An acceptor in a spherical valence band under uniaxial strain

The Luttinger parameters are γ₁ = 1 and γ₂ = γ₃ = 0.2. With spin-3/2 matrices J, in effective atomic units, H = 0.75p² − 0.2(p·J)² + 0.05J_z² − 1/r. Enclose E, the lowest level with F_z = L_z + J_z = 1/2 and odd parity, in the 3D continuum.

Bounds are rounded outwards (lower ones down, upper ones up). Gaps and percentages come from the printed numbers.

The bands' inverse masses are 0.6 and 1.4. At p = 0 the states J_z = 3/2, 1/2, −1/2, −3/2 have energies 0.1125, 0.0125, 0.0125 and 0.1125, so the lowest edge is E₀ = 0.0125. The kinetic energy is ½p·Gp for a 12×12 matrix G, whose symmetric choice has eigenvalues 0.2 (×4), 1.2 (×6) and 2 (×2). The momenta commute, so 0.4iε_abc J_c can be added to G_ab for free, which makes them 0.6 (×10) and 3 (×2).

The kinetic energy is at least 0.3p², and the sector's lowest Coulomb level has n = 2, so E ≥ −1/(2·0.6·2²) + 0.0125 ≥ −0.1959. From above, the trial function r e^(−λr) with nℓ, m, spin = 2p, 1, −1/2 has ⟨H⟩ = 0.46λ² − 0.5λ + 0.0125, and λ = 0.54 gives E ≤ −0.1233.

To prove E ≥ ε, show that H − ε has no negative eigenvalue. For a share t of the kinetic energy, write H − ε = [t(p² + λ²)/2 − 1/r] + W. The bracket is diagonal in the Sturmians, which are Coulomb functions with the common exponent λ and ⟨1/r⟩ = 1. Its entries are tλn − 1, with n = radial nodes + ℓ + 1, so only the first few are negative. W is a sum of squares ‖Xψ‖². Projecting each Xψ on a few Sturmians can only lower it, and leaves a finite matrix (Bazley–Fox).

Now every square is projected on n ≤ N + 1 and ℓ ≤ max ℓ + 1. The upper bound is Rayleigh–Ritz's on n ≤ N, with its own λ, and both are checked in interval arithmetic.
N | max ℓ | functions | λ | t | lower | upper | gap/binding | seconds, given λ
2 | 1 | 3 | 0.75 | 0.598 | −0.1617 | −0.143 | 0.11 | 0.2
3 | 2 | 6 | 0.75 | 0.598 | −0.1593 | −0.146 | 0.078 | 0.1
4 | 3 | 13 | 0.75 | 0.598 | −0.15881 | −0.15765 | 0.0068 | 0.2
6 | 5 | 31 | 0.75 | 0.598 | −0.158633 | −0.158542 | 5.3e-4 | 0.2
8 | 6 | 53 | 0.75 | 0.598 | −0.158599 | −0.1585736 | 1.5e-4 | 0.2
11 | 7 | 102 | 0.75 | 0.598 | −0.1585869 | −0.1585813 | 3.3e-5 | 0.2
15 | 8 | 162 | 0.75 | 0.598 | −0.1585836 | −0.15858222 | 8.1e-6 | 0.3
21 | 9 | 300 | 0.75 | 0.598 | −0.15858260 | −0.158582317 | 1.7e-6 | 0.6
29 | 11 | 524 | 0.75 | 0.598 | −0.158582389 | −0.158582327 | 3.6e-7 | 2
The binding energy obeys 0.171082327 ≤ E₀ − E ≤ 0.171082389, and relative gaps use its lower end. The earlier lower bound falls short of the best upper one by 22% (heaviest mass).

At N = 11 and ε = −0.1585869, W = ½p·(G − 0.598)p + diag(0.1028994, 0.0028994, 0.0028994, 0.1028994).

Keeping only the lowest angular momenta, at N = 11 and the same λ, with t searched afresh:
max ℓ | its weight in ψ at N = 29 (uncertified) | lower | upper
1 | 0.97428 | −0.1605 | −0.146
3 | 0.02569 | −0.1585883 | −0.158568
5 | 2.9e-5 | −0.1585869 | −0.1585813

The best Ritz function's moments (uncertified), with the first trial's in brackets, are ⟨1/r⟩ ≈ 0.373 (0.270), ⟨r⟩ ≈ 3.41 (4.63), ⟨p²⟩ ≈ 0.579 (0.292), ⟨J_z⟩ ≈ −0.188 (−0.500) and ⟨J_z²⟩ ≈ 0.560 (0.250).

Varying the coefficient of J_z²:
coefficient of J_z² | E₀ | binding at least | at most
0 | 0 | 0.19691 | 0.19692
0.025 | 0.00625 | 0.18095 | 0.18096
0.05 | 0.0125 | 0.17108 | 0.17109
0.1 | 0.025 | 0.16048 | 0.16050
0.2 | 0.05 | 0.15187 | 0.15188

The sector's lowest level of H + gJ_z² is concave in g, and its slope is the mean ⟨J_z²⟩. So the chords between lower bounds at ±g and E ≤ −0.158582327 enclose that mean.
g | lower at g | lower at −g | mean ≥ | ≤
0.01 | −0.153237181 | −0.164484682 | 0.534 | 0.591
0.002 | −0.157472846 | −0.159714132 | 0.554 | 0.566
0.0002 | −0.158470464 | −0.158694548 | 0.5593 | 0.5612